Barta and Temple with polynomials for a linear-plus-quadratic potential in a ball

(a) A particle in the unit ball, with ψ = 0 on the boundary, has H = −∇² + V with V = 2r + 30r² (ħ²/2m = 1). E₀ is its lowest energy. Enclose E₀.
(b) As in (a), with V = 4r + 30r².
(c) As in (a), with V = 12r + 30r².

Bounds are rounded outwards (lower ones down, upper ones up), the second level without V is rounded down, and energy variances are rounded up. Gaps and percentages come from the rounded numbers as printed.

(a) The ground state has no node, so work among radial states. Here ∇²ψ = ψ″ + 2ψ′/r, with weight r².

If ψ > 0 inside, Barta's inequality gives E₀ ≥ inf U, where U = Hψ/ψ.

For ψ = (1 − r)(1 − r/2) = 1 − 3r/2 + r²/2, Hψ = 3/r − 3 + 2r + 27r² − 44r³ + 15r⁴, and
  r(2 − r)(U − 44/3) = 6 − 88r/3 + 56r²/3 + 58r³ − 30r⁴ = (r − 1/3)²[r(38 − 30r) + 203/6] + (27/2)(r − 11/27)² ≥ 0
so E₀ ≥ 44/3 > 14.66.

Without V the second level of this sector is 4π² > 39. As
  V = 2r + 30r² ≥ 0
H's second level is E₁ ≥ 39 = ρ. If E₁ ≥ ρ, then (H − E₀)(H − ρ) ≥ 0, so a state of mean energy η < ρ and variance σ² gives Temple's bounds η − σ²/(ρ − η) ≤ E₀ ≤ η.

For ψ = 1 − r − r²/2 + r³/2, (H − 19)ψ = 2/r − 16 + 15r + 75r²/2 − 81r³/2 − 14r⁴ + 15r⁵. Averaging over the normalized measure, ⟨rⁿ⟩ = 3/(n + 3). Then
  ‖ψ‖² = ⟨1 − 2r + 2r³ − 3r⁴/4 − r⁵/2 + r⁶/4⟩ = 1 − 3/2 + 1 − 9/28 − 3/16 + 1/12 = 25/336
  (ψ, (H − 19)ψ) = ⟨2/r − 18 + 30r + 63r²/2 − 187r³/2 + 61r⁴/4 + 68r⁵ − 113r⁶/4 − 29r⁷/2 + 15r⁸/2⟩ = 3 − 18 + 45/2 + 189/10 − 187/4 + 183/28 + 51/2 − 113/12 − 87/20 + 45/22 = −41/1155
  ‖(H − 19)ψ‖² = ⟨4/r² − 64/r + 316 − 330r − 1137r² + 2365r³ + 2797r⁴/4 − 7875r⁵/2 + 4161r⁶/4 + 2259r⁷ − 1019r⁸ − 420r⁹ + 225r¹⁰⟩ = 12 − 96 + 316 − 495/2 − 3411/5 + 2365/2 + 8391/28 − 23625/16 + 1387/4 + 6777/10 − 3057/11 − 105 + 675/13 = 22103/16016
so η = 19 + (−41/1155)/(25/336) = 25469/1375 and σ² = (22103/16016)/(25/336) − (656/1375)² < 18.4. Thus E₀ ≥ 25469/1375 − 18.4/(39 − 25469/1375) > 17.62.

So 17.62 ≤ E₀ ≤ 18.53, a gap of 8.4% of the kinetic energy (10.8). Numerically (uncertified) E₀ ≈ 18.304. On the same scale the lower bounds 14.66 and 17.62 miss it by 34% and 6.3%, and the upper by 2.1%.

(b) For ψ = (1 − r)(1 − r/2) = 1 − 3r/2 + r²/2, Hψ = 3/r − 3 + 4r + 24r² − 43r³ + 15r⁴, and
  r(2 − r)(U − 46/3) = 6 − 92r/3 + 70r²/3 + 56r³ − 30r⁴ = (r − 1/3)²[r(36 − 30r) + 48] + (8/3)(r − 1/2)² ≥ 0
so E₀ ≥ 46/3 > 15.33.

As
  V = 4r + 30r² ≥ 0
H's second level is E₁ ≥ 39 = ρ.

For ψ = 1 − r/2 − 3r²/2 + r³, (H − 19)ψ = 1/r − 10 + 3r/2 + 113r²/2 − 40r³ − 41r⁴ + 30r⁵. Averaging over the normalized measure, ⟨rⁿ⟩ = 3/(n + 3). Then
  ‖ψ‖² = ⟨1 − r − 11r²/4 + 7r³/2 + 5r⁴/4 − 3r⁵ + r⁶⟩ = 1 − 3/4 − 33/20 + 7/4 + 15/28 − 9/8 + 1/3 = 79/840
  (ψ, (H − 19)ψ) = ⟨1/r − 21/2 + 5r + 287r²/4 − 161r³/2 − 417r⁴/4 + 167r⁵ + 13r⁶/2 − 86r⁷ + 30r⁸⟩ = 3/2 − 21/2 + 15/4 + 861/20 − 161/4 − 1251/28 + 501/8 + 13/6 − 129/5 + 90/11 = 83/1848
  ‖(H − 19)ψ‖² = ⟨1/r² − 20/r + 103 + 83r − 4831r²/4 + 1775r³/2 + 15809r⁴/4 − 5243r⁵ − 2943r⁶ + 6670r⁷ − 719r⁸ − 2460r⁹ + 900r¹⁰⟩ = 3 − 30 + 103 + 249/4 − 14493/20 + 1775/4 + 47427/28 − 15729/8 − 981 + 2001 − 2157/11 − 615 + 2700/13 = 65979/40040
so η = 19 + (83/1848)/(79/840) = 16926/869 and σ² = (65979/40040)/(79/840) − (415/869)² < 17.3. Thus E₀ ≥ 16926/869 − 17.3/(39 − 16926/869) > 18.59.

So 18.59 ≤ E₀ ≤ 19.48, a gap of 8.2% of the kinetic energy (10.9). Numerically (uncertified) E₀ ≈ 19.174. On the same scale the lower bounds 15.33 and 18.59 miss it by 35% and 5.4%, and the upper by 2.8%.

(c) For ψ = (1 − r)(1 − r/2) = 1 − 3r/2 + r²/2, Hψ = 3/r − 3 + 12r + 12r² − 39r³ + 15r⁴, and
  r(2 − r)(U − 18) = 6 − 36r + 42r² + 48r³ − 30r⁴ = r(r − 1/4)²(33 − 30r) + (483/8)(r − 29/92)² + 3/2944 ≥ 0
so E₀ ≥ 18.

As
  V = 12r + 30r² ≥ 0
H's second level is E₁ ≥ 39 = ρ.

For ψ = 1 − 3r/2 + r²/2, (H − 23)ψ = 3/r − 26 + 93r/2 + r²/2 − 39r³ + 15r⁴. Averaging over the normalized measure, ⟨rⁿ⟩ = 3/(n + 3). Then
  ‖ψ‖² = ⟨1 − 3r + 13r²/4 − 3r³/2 + r⁴/4⟩ = 1 − 9/4 + 39/20 − 3/4 + 3/28 = 2/35
  (ψ, (H − 23)ψ) = ⟨3/r − 61/2 + 87r − 329r²/4 − 33r³/2 + 295r⁴/4 − 42r⁵ + 15r⁶/2⟩ = 9/2 − 61/2 + 261/4 − 987/20 − 33/4 + 885/28 − 63/4 + 5/2 = 1/140
  ‖(H − 23)ψ‖² = ⟨9/r² − 156/r + 955 − 2415r + 7609r²/4 + 4329r³/2 − 17627r⁴/4 + 1356r⁵ + 1536r⁶ − 1170r⁷ + 225r⁸⟩ = 27 − 234 + 955 − 7245/4 + 22827/20 + 4329/4 − 52881/28 + 1017/2 + 512 − 351 + 675/11 = 2007/770
so η = 23 + (1/140)/(2/35) = 185/8 and σ² = (2007/770)/(2/35) − (1/8)² = 32101/704. Thus E₀ ≥ 185/8 − (32101/704)/(39 − 185/8) = 28293/1397 > 20.25.

So 20.25 ≤ E₀ ≤ 23.13, a gap of 25% of the kinetic energy (11.4). Numerically (uncertified) E₀ ≈ 22.581. On the same scale the lower bounds 18.00 and 20.25 miss it by 40% and 20%, and the upper by 4.8%.